Blume–Emery–Griffiths model on the flattened diamond lattice, with J₁, J₂, K₁ and D

The infinite flattened diamond lattice has sites (0,0,0), (1,1,1), repeated with periods (0,0,4), (2,0,2) and (0,2,2), with metric R² = 7x² + 7y² + z². Each site has a spin S = 0 or ±1, and H = Σ J SᵢSⱼ + Σ K Sᵢ²Sⱼ² + Σ D Sᵢ², counting each pair once, with couplings labelled by symmetry class.

class | R² | example | pairs per site
1 | 15 | (0,0,0) to (1,1,1) | 2
2 | 16 | (0,0,0) to (0,0,4) | 1

Bound the ground-state energy per site, E₀, for (J₁, J₂, K₁, D) = (4, 1, 3, −1), (−4, 2, 4, 1) and (4, 4, 2, 3).

With spatial averages Q = ⟨S²⟩, C = ⟨SᵢSⱼ⟩ and X = ⟨Sᵢ²Sⱼ²⟩, the energy per site is E = 2J₁C₁ + J₂C₂ + 2K₁X₁ + DQ. An inequality that holds in every state of a small cluster can be averaged over all the cluster's symmetry images. That makes it a linear constraint on these moments in any configuration, periodic or not. Below, a, b, c, … are the values on a cluster's sites, in order, and brackets give the classes of their pairs. Each step adds a constraint that the last optimum violates, and minimizes E again. The steps were picked from a wider search, with the final certificate known.

For (4, 1, 3, −1), E = −Q + 8C₁ + C₂ + 6X₁. Term by term, E ≥ −10 at the moments (Q, C₁, C₂, X₁) = (1, −1, −1, 0).
On the pair a (0,0,0), b (1,1,1) [in class 1], ab + a²b² ≥ 0 in all 3² states, so L₁ = C₁ + X₁ ≥ 0. It was −1 at the last optimum; now linear programming gives E ≥ −4 at (1, −1, −1, 1).
On the tetrahedron a (0,0,0), b (1,1,1), c (2,0,2), d (0,0,4) [ab, bc in class 1; ad in 2; ac, cd in a further class 4, with R² = 32], 3a² + 2b² + d² + 2ab + ac + 2ad + 2bc − cd − 2a²b² ≥ 0 in all 3⁴ states, so L₂ = 3Q + 2C₁ + C₂ − X₁ ≥ 0. It was −1; now E ≥ −10/3 at (1, −2/3, −1, 2/3).
On the sites of L₁, −a² − b² + a²b² ≥ −1 in all 3² states, so L₃ = 1 − 2Q + X₁ ≥ 0. It was −1/3; now E ≥ −3 at (1, −1, 0, 1).
On the tetrahedron a (0,0,0), b (1,1,1), c (2,0,2), d (0,0,4), add these lines, whose means follow the arrows:
  3b² + 2a² + c² → 6Q
  2(ab + bc) → 4C₁
  ad → C₂
  −b²c² − 2a²b² → −3X₁
  ac − cd → 0, in class 4
Over 3⁴ states the least sum is 0, so L₄ = 6Q + 4C₁ + C₂ − 3X₁ ≥ 0. It was −1; now E ≥ −13/5 at (4/5, −3/5, −3/5, 3/5).
The certificate is E + 13/5 = (26/5)L₁ + (3/5)L₂ + (13/5)L₃ + (2/5)L₄, in which no term is negative. From above, a search of periodic cells suggests S = 0 where z ≡ 0 mod 5; S = −1 for 2, 4; otherwise S = +1 (10-site cell). Per cell SᵢSⱼ sums to −12 over 20 and −6 over 10 pairs, which matches the optimum, so E₀ = −13/5.
Relative to the ordering energy (a uniformly random configuration’s energy minus this one’s), 2 + 13/5 = 23/5, the gap went 161%, 30%, 16%, 8.7%, 0, and dropping one constraint reopens it to 107% (L₁), 3.3% (L₂), 16% (L₃) or 8.7% (L₄). For general couplings the multipliers are (2J₁ − 4J₂ + 8K₁ + 2D)/5 on L₁, (8J₂ + 4K₁ + D − 4J₁)/5 on L₂, (6J₁ + 3J₂ − 6K₁ − 4D)/5 on L₃ and (4J₁ − 3J₂ − 4K₁ − D)/5 on L₄. Varying D alone, the proof holds for −4 ≤ D ≤ 1. Below −4 the structure is beaten by S = −1 where x ≡ 1 mod 2; otherwise S = +1 (2-site cell), with moments (1, −1, 1, 1). Above 1 it is beaten by S = 0 where z ≡ 1, 5 mod 8; S = −1 for 0, 3, 6; otherwise S = +1 (8-site cell), with moments (3/4, −1/2, −3/4, 1/2).

For (−4, 2, 4, 1), E = Q − 8C₁ + 2C₂ + 8X₁. With L₁ to L₄, E ≥ −10 at (0, 1, −1, 0).
On the sites of L₁, the integer N = b−a has ⟨N⟩ = 0 and ⟨N²⟩ = 2Q − 2C₁, so N(N−1) ≥ 0 gives L₅ = Q − C₁ ≥ 0. It was −1; now E ≥ −11/2 at (1/2, 1/2, −1, 0).
On the sites of L₁, −ab + a²b² ≥ 0 in all 3² states, so L₆ = −C₁ + X₁ ≥ 0. It was −1/2; now E ≥ −7/4 at (1/4, 1/4, −1, 1/4).
On (0,0,0), (0,0,4) [in class 2], a² + b² + 2ab ≥ 0 in all 3² states, so L₇ = Q + C₂ ≥ 0. It was −3/4; now E ≥ −1 at (1, 1, −1, 1).
On the sites of L₂, 3a² + 2b² + d² − 2ab + ac + 2ad − 2bc − cd − 2a²b² ≥ 0 in all 3⁴ states, so L₈ = 3Q − 2C₁ + C₂ − X₁ ≥ 0. It was −1; now E ≥ −3/4 at (3/4, 1/2, −3/4, 1/2).
The certificate is E + 3/4 = (3/4)L₃ + (15/2)L₆ + (7/4)L₇ + (1/4)L₈. Take S = 0 where z ≡ 1, 5 mod 8; S = −1 for 0, 6, 7; otherwise S = +1 (8-site cell). Per cell SᵢSⱼ sums to 8 over 16 and −6 over 8 pairs, which matches the optimum, so E₀ = −3/4.
Relative to the ordering energy, 38/9 + 3/4 = 179/36, the gap went 186%, 96%, 20%, 5.0%, 0, and dropping one constraint reopens it to 5.0% (L₃), 75% (L₆), 18% (L₇) or 5.0% (L₈). The simpler choice of S = 0 everywhere has moments (0, 0, 0, 0), so the certificate's nonzero term is L₃ = 1, and it lies (3/4)·1 = 3/4 above the lower bound.

For (4, 4, 2, 3), E = 3Q + 8C₁ + 4C₂ + 4X₁. With L₁ to L₈, E ≥ −11/4 at (3/4, −1/2, −3/4, 1/2).
The certificate is E + 11/4 = (7/2)L₁ + (9/4)L₂ + (11/4)L₃ + (7/4)L₇. Take S = 0 where z ≡ 1, 5 mod 8; S = −1 for 0, 3, 6; otherwise S = +1 (8-site cell). Per cell SᵢSⱼ sums to −8 over 16 and −6 over 8 pairs, which matches the optimum, so E₀ = −11/4.
Relative to the ordering energy, 34/9 + 11/4 = 235/36, dropping one constraint reopens the gap to 27% (L₁), 3.8% (L₂), 14% (L₃) or 8.9% (L₇). As Q = 3/4 + (1/2)L₁ − (1/4)L₂ − (3/4)L₃ + (1/4)L₇, any configuration within ε of E₀ has 3/4 − (3/11)ε ≤ Q ≤ 3/4 + (1/7)ε.

The searches whose results were kept took 0.3 s.